The transverse-field Ising model on a supertetrahedron, at Γ = 1

With Pauli matrices on 10 sites, H = C − Γ Σ Xᵢ and C = Σ J ZᵢZⱼ over 24 bonds:
J = 2 on 1–5, 1–6, 1–7, 2–5, 2–8, 2–9, 3–6, 3–8, 3–10, 4–7, 4–9, 4–10
J = 1 on 5–6, 5–7, 5–8, 5–9, 6–7, 6–8, 6–10, 7–9, 7–10, 8–9, 8–10, 9–10
Bound the lowest energy E₀.

Bounds are rounded outwards (lower ones down, upper ones up), and the values g(b) are rounded down before they are summed. Errors come from the printed bounds.

C is least, −12, in 64 configurations, such as {1,2,3,4} down, which frustrates 5–6, 5–7, 5–8, 5–9, 6–7, 6–8, 6–10, 7–9, 7–10, 8–9, 8–10, 9–10. So −12 − 10×1 = −22 ≤ E₀ ≤ −12. Give each site half of its bonds' energy, of size at most ½Σ|J|. Xᵢ anticommutes with that, so E₀ ≥ −4×√(1² + 3²) − 6×√(1² + 4²) ≥ −37.388. That ignores frustration. Sharing out only 0.1C, and bounding the rest by C's minimum, E₀ ≥ −0.9×12 − 4×√(1² + 0.3²) − 6×√(1² + 0.4²) ≥ −21.439.

No off-diagonal element is positive, so E₀ ≥ min Hψ/ψ over configurations, for any ψ > 0 (Barta). Take ψ = r^(C/2) with r = 0.792. If flipping site i raises C by 2bᵢ, then Hψ/ψ = Σ g(bᵢ) with g(b) = −b/2 − 0.792ᵇ, which is at least −4.155 at b = 8, −3.247 at 6, −2.394 at 4, −1.628 at 2, −1 at 0, −0.595 at −2, −0.542 at −4, −1.052 at −6, −2.46 at −8. The worst configuration at each value of C:
C | configurations | down spins of the worst | Hψ/ψ
−12 | 64 | {1,2,3,4} | 4g(6) + 6g(0) ≥ −18.988
−8 | 192 | {1,3,4,5} | 2g(6) + g(4) + 3g(2) + g(0) + 3g(−2) ≥ −16.557
−4 | 216 | {4,5,6} | 3g(6) + g(2) + g(0) + 4g(−2) + g(−4) ≥ −15.291
0 | 168 | {1,2,3} | 3g(6) + 3g(0) + 3g(−4) + g(−6) ≥ −15.419
4 | 162 | {1,3,5} | g(6) + g(4) + 2g(2) + 3g(−2) + g(−4) + 2g(−6) ≥ −13.328
8 | 120 | {5,6} | 2g(6) + g(2) + 2g(−2) + 2g(−4) + 3g(−6) ≥ −13.552
12 | 56 | {1,2} | 2g(6) + g(0) + 4g(−4) + 2g(−6) + g(−8) ≥ −14.226
16 | 24 | {1,5} | g(4) + g(2) + 3g(−2) + 4g(−6) + g(−8) ≥ −12.475
20 | 12 | {5} | g(8) + 2g(−2) + 6g(−6) + g(−8) ≥ −14.117
24 | 8 | {1} | g(6) + 3g(−4) + 3g(−6) + 3g(−8) ≥ −15.409
36 | 2 | {} | 4g(−6) + 6g(−8) ≥ −18.968
So Barta's bound is E₀ ≥ −18.988.

The eigenvector certifies −16.75203 ≤ E₀ ≤ −16.75202. It has mean X ≈ 0.68, and weight ≈ 0.63 on the 64 minima of C. Optimized Barta and Rayleigh bounds, with sizes counted after symmetry, and errors from that upper end relative to the 4.75202 that it gains below −12:
  log ψ ∝ C (1 parameter): −18.987 (47%) and −16.561 (4.0%)
  a weight per bond (2 parameters): −18.237 (31%) and −16.651 (2.1%)
  + ZᵢZⱼ at distance 2 (5 parameters): −17.455 (15%) and −16.720 (0.67%)
  + any function of each bᵢ (12 parameters): −16.957 (4.3%) and −16.7475 (0.095%)
Minimizing ⟨H⟩ subject only to ⟨O†O⟩ ≥ 0 needs no enumeration. It gives −17.702 (20%; 17 moments) with O spanned by 1 and single Paulis, −17.702 (20%; 38 moments) with bond ZZ too and −16.803 (1.1%; 220 moments, 0.7 s) with all bond strings.

The two simple lower bounds at other fields, each retuned, with wC shared out among the sites and the rest bounded by C's minimum:
Γ | w | anticommutation ≥ | r | Barta ≥ | E₀ ≤
0.25 | 0.05 | −14.49 | 0.67 | −13.60 | −12.81
3 | 0.3 | −40.32 | 0.8867 | −35.84 | −33.50
10 | 0.95 | −106.38 | 0.9559 | −102.52 | −101.32